The 2sσ level of He⁺ beside an antiproton at R = 2.5 bohr

An electron in ℝ³ has H = −½Δ − 2/r_A + 1/r_B in atomic units, with A and B fixed 2.5 apart. In ξ = (r_A+r_B)/2.5 and η = (r_B−r_A)/2.5, 2sσ has axial angular momentum m = 0, one node in ξ and no node in η. We enclose the 2sσ eigenvalue E.

Bounds are rounded outwards (lower ones down, upper ones up). Gaps and percentages come from the printed numbers, unless stated otherwise.

At R = 0 the level is the 2s state of charge 1, at −1/8. At large R, 2sσ becomes A's n = 2 parabolic state with n₁ = 1, n₂ = 0, at −1/2.

With E = −(8/25)p², 2r_Ar_B(H−E) splits into
X = −∂(ξ²−1)∂ + p²(ξ²−1) − 2.5ξ on ξ > 1 and Y = −∂(1−η²)∂ + p²(1−η²) − 7.5η on |η| < 1.
Let α be X's second eigenvalue, and β Y's lowest. Both grow with p, and they cancel at the p of 2sσ. So any p and λ with α ≥ λ ≥ −β prove E ≥ −(8/25)p², and the reverse inequalities prove the reverse.

For a lower bound take p = 0.93 and λ = 3.83, and put ν = 2.5/2p = 125/93 and x = 1.86(ξ−1). Expand in Laguerre functions, f = e^(−x/2) Σ cₖLₖ(x). X is the diagonal 3.72(k+1/2) − ν(ν−1) − 2.5, plus D†D with D = x d/dx + x/2 − 32/93. D†D is a sum of squares that link neighbouring k. Dropping the squares that reach k ≥ 4 can only lower X − 3.83. It leaves a diagonal tail ≥ 9.94 and this form, exact in the proof and rounded here:
−4.932c₀² − 1.212c₁² + 2.508c₂² + 6.228c₃² + (0.3441c₀ + c₁)² + (−0.6559c₁ + 2c₂)² + (−1.656c₂ + 3c₃)².
Gaussian elimination, here and below on the exact form, gives the pivots −4.81 (c₀), 0.242 (c₁), 2.15 (c₂), 3.74 (c₃). Each negative one counts an eigenvalue under λ, and with one negative pivot, α ≥ 3.83.

On series Σ (2l+1)uₗPₗ(η) of Legendre polynomials, Y + 3.83 has the form Σ [(2l+1)(l²+l−3.67)uₗ² + 7.5(l+1)(uₗ−uₗ₊₁)² + 0.8649(l+1)(l+2)(uₗ−uₗ₊₂)²/(2l+3)]. Dropping the squares that reach l ≥ 6 leaves a tail ≥ 38.33 and this symmetric 6×6 band matrix:
l | diagonal | to l+1 | to l+2 | pivot
0 | 4.407 | −7.5 | −0.5766 | 4.41
1 | 18.53 | −15 | −1.038 | 5.76
2 | 51.21 | −22.5 | −1.483 | 6.82
3 | 113.8 | −30 | −1.922 | 19.1
4 | 216.0 | −37.5 | – | 150
5 | 329.1 | – | – | 318
With no negative pivot, β ≥ −3.83 and E ≥ −(8/25)(0.93)² ≥ −0.2768.

For an upper bound keep every square, but set the coefficients with k ≥ 4 or l ≥ 6 to zero, which can only raise α and β. At p = 0.923, λ = 3.8 and ν = 1250/923, X − 3.8 gives
−4.934c₀² − 1.242c₁² + 2.450c₂² + 6.142c₃² + (0.3543c₀ + c₁)² + (−0.6457c₁ + 2c₂)² + (−1.646c₂ + 3c₃)² + (−2.646c₃)²,
with pivots −4.81 (c₀), 0.201 (c₁), 0.872 (c₂), −5.81 (c₃), so α < 3.8. Y + 3.8 gives Σ [(2l+1)(l²+l−3.7)uₗ² + 7.5(l+1)(uₗ−uₗ₊₁)² + 0.851929(l+1)(l+2)(uₗ−uₗ₊₂)²/(2l+3)], which is about −7.9 at (u₀, u₁, u₂, u₃, u₄, u₅) = (19, 11, 4, 1, 0, 0). So β < −3.8 and E < −0.2726.

Keeping N Laguerre and L Legendre terms, and tuning p, gives these bounds on E. The spreads are the distances between the two bounds on α, and on β, at the true p.
N | L | α spread | β spread | lower | upper | gap/(−E) | time
0 | 0 | – | – | −0.858 | none | – | 6 ms
3 | 2 | 0.07 | 3 | −0.462 | −0.227 | 86% | 8 ms
3 | 4 | 0.07 | 0.07 | −0.2812 | −0.2723 | 3.2% | 6 ms
4 | 6 | 0.01 | 0.0001 | −0.27492 | −0.27410 | 0.30% | 8 ms
5 | 6 | 0.003 | 0.0001 | −0.27453 | −0.27435 | 0.066% | 7 ms
6 | 6 | 0.0006 | 0.0001 | −0.274445 | −0.274401 | 0.016% | 6 ms
8 | 8 | 4×10⁻⁵ | 2×10⁻⁸ | −0.2744178 | −0.2744152 | 0.00095% | 8 ms
10 | 8 | 4×10⁻⁶ | 2×10⁻⁸ | −0.27441642 | −0.27441619 | 8.4×10⁻⁵% | 7 ms
13 | 8 | 1×10⁻⁷ | 2×10⁻⁸ | −0.2744162920 | −0.2744162824 | 3.5×10⁻⁶% | 9 ms
The first row, with no squares, solves 6p + 1.25/p − 1.5625/p² = 10. With long cuts but one whole group of squares omitted, the bound is −0.492 without 7.5(1−η) (79% too low), −0.366 without D†D (33% too low) and −0.297 without p²(1−η²) (8.2% too low).

Uncertified, the eigenfunctions of X and Y for 2sσ have ⟨ξ⟩ = 2.202, ⟨ξ²⟩ = 6.047, ⟨η⟩ = 0.755 and ⟨η²⟩ = 0.624. So ⟨1/r_A⟩ = (4/5)(2.202 + 0.755)/(6.047 − 0.624) = 0.436, ⟨1/r_B⟩ = (4/5)(2.202 − 0.755)/(6.047 − 0.624) = 0.213. Their unrounded values give ⟨−½Δ⟩ = 0.385 and, by the virial theorem, dE/dR = −0.044.

Changing B's charge at R = 2.5, cuts that reach a gap of 0.01% before rounding give:
Z_B | p | N | L | E
0 | 1.3 | 2 | 6 | [−0.50001, −0.49999]
−0.25 | 1.2 | 4 | 6 | [−0.44141, −0.44139]
−0.5 | 1.1 | 5 | 6 | [−0.38426, −0.38423]
−0.75 | 1.0 | 6 | 6 | [−0.32858, −0.32855]
−1 | 0.93 | 7 | 6 | [−0.27443, −0.27441]
−1.25 | 0.83 | 8 | 6 | [−0.22192, −0.22189]
−1.5 | 0.73 | 10 | 6 | [−0.17117, −0.17115]